Testing a local energy checked on a grid for a quartic double well

A particle on the line has H = −d²/dx² + V with V = x⁴ + 4x³ − 9x (ħ²/2m = 1). E₀ is its lowest energy. Let C be the least value of Hξ/ξ at x = −1, 0 and 1, where ξ > 0 has −ξ′/ξ = x/2. Prove or refute the claim E₀ ≥ C.

Bounds are rounded outwards (lower ones down, upper ones up). Gaps and percentages come from the rounded numbers as printed.

The local energy is x⁴ + 4x³ − 9x + 1/2 − x²/4, with the values
  x = −1: 1 − 4 − 1/4 + 9 + 1/2 = 25/4
  x = 0: 1/2
  x = 1: 1 + 4 − 1/4 − 9 + 1/2 = −15/4
so C = −15/4 = −3.75. But at x = 2/3 it is 16/81 + 32/27 − 1/9 − 6 + 1/2 = −685/162, which is lower, so Barta's inequality with ξ does not give C.

For real W(x), integrating ‖ψ′ + Wψ‖² by parts gives H = A†A + U, with A = d/dx + W and U = V + W′ − W². As A†A ≥ 0, E₀ ≥ inf U, and a number lies under U if the difference can be written with no negative term. With W = kx² + bx + a, U = (1 − k²)x⁴ + (4 − 2bk)x³ − (2ak + b²)x² + (−2ab + 2k − 9)x + b − a², and inf U is largest near a = −0.884, b = 1.12 and k = 0.499. For W = x²/2 + x − 1,
  W′ = x + 1 and W² = x⁴/4 + x³ − 2x + 1
  U = 3x⁴/4 + 3x³ − 6x
  U + 3 = 3x⁴/4 + 3x³ − 6x + 3 = (3/4)(x² + 2x − 2)² ≥ 0
so E₀ ≥ −3. That exceeds C, so the claim is true here.

Upper bound. The mean energy of any trial state is at least E₀. Take ψ = φ = e^(−7(x − 2/3)²/4), so that ψ′/φ = 7/3 − 7x/2. Averaging over the normalized φ², x is Gaussian with mean 2/3 and variance 1/7, so ⟨x⟩ = 2/3, ⟨x²⟩ = 37/63, ⟨x³⟩ = 110/189 and ⟨x⁴⟩ = 2539/3969. Then
  kinetic = ⟨49x²/4 − 49x/3 + 49/9⟩ = 259/36 − 98/9 + 49/9 = 7/4
  potential = ⟨x⁴ + 4x³ − 9x⟩ = 2539/3969 + 440/189 − 6 = −12035/3969
and E₀ ≤ 7/4 − 12035/3969 < −1.28.

So −3.00 ≤ E₀ ≤ −1.28, a gap of 50% of the zero-point energy (3.42). Numerically (uncertified) E₀ ≈ −1.337. On the same scale the lower bound misses it by 49%, and the upper by 1.7%. C = −3.75 lies below the numerical E₀ by 71% of that scale.